A correlation in the Ising antiferromagnet in a field on the bilayer honeycomb lattice

The infinite bilayer honeycomb lattice has sites A, B, C and D in each cell (x,y). The bonds are A–B, A–C, A–C(−1,0), A–C(0,−1), B–D, B–D(−1,0), B–D(0,−1), C–D and their translates, where a bare letter means cell 0. Each site has a spin + or −, and δᵢⱼ is 1 for equal spins and 0 otherwise, while uᵢ is 1 for + and 0 for −. The Boltzmann weight has a factor (1/2)^δᵢⱼ for each bond and 4^uᵢ for each site. Up to a shift of the energy's zero, that is H = −ΣJσᵢσⱼ − hΣσᵢ with βJ = −0.347 and βh = 0.693. Bound ⟨δᵢⱼ⟩ on sites A and B, averaged over the lattice's symmetries, in any periodic Gibbs state.

Bounds are rounded outwards (lower ones down, upper ones up), and the gaps between them come from the printed numbers.

Averaging over lattice symmetries keeps a state Gibbs. In a Gibbs state any finite set of free sites has Boltzmann probabilities given its boundary (the Dobrushin–Lanford–Ruelle equations), but the boundary's distribution is unknown. So any quantity's average lies between its least and greatest conditional mean, and terms that average to zero by symmetry may be added to it first. The tables give these conditional means, with one boundary state for each distinct row of means, and in each ⟨X⟩ is the wanted average.

Let site 0 = A be free, with the boundary 1 = B, 2 = C, 3 = C(−1,0), 4 = C(0,−1). Take X = δ₀₁, Y = u₀ and V = (u₁ + u₂ + u₃ + u₄)/4. By symmetry ⟨Y⟩ = ⟨V⟩.
boundary | odds +:− | X | Y | V | X + (1/10)(Y − V) | X − (6/11)(Y − V)
++++ | 1:4 | 1/5 | 1/5 | 1 | 0.120 | 7/11
+++− | 1:1 | 1/2 | 1/2 | 3/4 | 0.475 | 7/11
++−− | 4:1 | 4/5 | 4/5 | 1/2 | 0.830 | 7/11
+−−− | 16:1 | 16/17 | 16/17 | 1/4 | 1.010 | 0.564
−++− | 4:1 | 1/5 | 4/5 | 1/2 | 0.230 | 0.036
−+−− | 16:1 | 1/17 | 16/17 | 1/4 | 0.128 | −0.318
−−−− | 64:1 | 1/65 | 64/65 | 0 | 37/325 | −0.522
X + (1/10)(Y − V) is least at −−−−, so ⟨X⟩ ≥ 37/325. X − (6/11)(Y − V) is greatest at ++++, +++− and ++−−, so ⟨X⟩ ≤ 7/11.

Let sites 0 = A and 1 = B be free, with the boundary 2 = C, 3 = C(−1,0), 4 = C(0,−1), 5 = D, 6 = D(−1,0), 7 = D(0,−1). Take X = δ₀₁, Y = (u₀ + u₁)/2, V = (u₂ + u₃ + u₄ + u₅ + u₆ + u₇)/6 and W = (δ₂₅ + δ₃₆ + δ₄₇)/3. By symmetry ⟨Y⟩ = ⟨V⟩ and ⟨X⟩ = ⟨W⟩.
boundary | odds ++:+−:−+:−− | X | Y | V | W | X − (5/14)(Y − V) + (3/11)(X − W) | X − (4/7)(Y − V) + (4/11)(X − W)
++++++ | 1:4:4:4 | 5/13 | 5/13 | 1 | 1 | 0.437 | 513/1001
+++++− | 1:1:4:1 | 2/7 | 1/2 | 5/6 | 2/3 | 0.301 | 0.338
++++−− | 4:1:16:1 | 5/22 | 25/44 | 2/3 | 1/3 | 0.234 | 0.245
+++−−− | 16:1:64:1 | 17/82 | 97/164 | 1/2 | 0 | 0.23119 | 0.230
++−++− | 4:4:4:1 | 5/13 | 8/13 | 2/3 | 1 | 0.235 | 0.190
++−+−+ | 4:4:4:1 | 5/13 | 8/13 | 2/3 | 1/3 | 0.417 | 0.433
++−+−− | 16:4:16:1 | 17/37 | 26/37 | 1/2 | 2/3 | 0.331 | 0.268
++−−−+ | 16:4:16:1 | 17/37 | 26/37 | 1/2 | 0 | 0.512 | 0.511
++−−−− | 64:4:64:1 | 65/133 | 14/19 | 1/3 | 1/3 | 0.387 | 0.315
+−−+−− | 64:16:16:1 | 65/97 | 80/97 | 1/3 | 1 | 0.405 | 0.269
+−−−+− | 64:16:16:1 | 65/97 | 80/97 | 1/3 | 1/3 | 0.586 | 0.512
+−−−−− | 256:16:64:1 | 257/337 | 296/337 | 1/6 | 2/3 | 0.535 | 0.391
−−−−−− | 1024:64:64:1 | 0.889 | 0.944 | 0 | 1 | 0.522 | 0.309
X − (5/14)(Y − V) + (3/11)(X − W) is least at +++−−−, so ⟨X⟩ ≥ 0.2311. X − (4/7)(Y − V) + (4/11)(X − W) is greatest at ++++++, so ⟨X⟩ ≤ 513/1001.

Using every such identity gives a linear program for the boundary states' probabilities. Each row below adds one set of free sites, which replaces any that it contains. Gaps are relative to |⟨δᵢⱼ⟩ − 1/2|, the distance from random states, which is 0.153 at the Monte Carlo estimate ⟨δᵢⱼ⟩ ≈ 0.347.
region added | unknowns | ⟨δᵢⱼ⟩ ≥ | ⟨δᵢⱼ⟩ ≤ | gap | time
each single site | 8 | 0.117 | 0.637 | 340% | <0.01 s
A, B | 13 | 0.233 | 0.487 | 166% | <0.01 s
C(−1,0), A | 37 | 0.240 | 0.473 | 152% | 0.02 s
C(−1,0), A, B | 72 | 0.271 | 0.400 | 84% | 0.02 s
C(0,−1), A(1,−1), A | 216 | 0.271 | 0.397 | 82% | 0.1 s
C(−1,0), D(−1,0), A, B | 190 | 0.271 | 0.397 | 82% | 0.07 s
C(0,−1), D(0,−1), A(1,−1), A, B | 512 | 0.305 | 0.379 | 48% | 0.9 s
C(0,−1), D(0,−1), A(1,−1), B(1,−1), A, B | 288 | 0.306 | 0.378 | 47% | 0.3 s
A, B, C, D, A(1,0), A(0,1), B(0,1) | 1,056 | 0.307 | 0.374 | 44% | 11 s
C(0,−1), D(0,−1), A(1,−1), A, B, C, D, A(1,0) | 2,144 | 0.316 | 0.365 | 32% | 140 s

In row 7, the range is [0.228, 0.682] from one region and its own symmetries alone, [0.248, 0.463] with identities between single sites and [0.296, 0.385] with some of those between pairs. The largest shifts, in total variation, that each neighbour alone can cause in a site's distribution sum to as much as 4×3/10 = 1.20, so Dobrushin's criterion does not apply. With the weight (1/2)^(δᵢⱼ) changed to w^(δᵢⱼ), row 7 gives [0.007, 0.137] at w = 1/5, [0.065, 0.260] at w = 1/3, [0.476, 0.484] at w = 2/3 and [0.563, 0.564] at w = 4/5.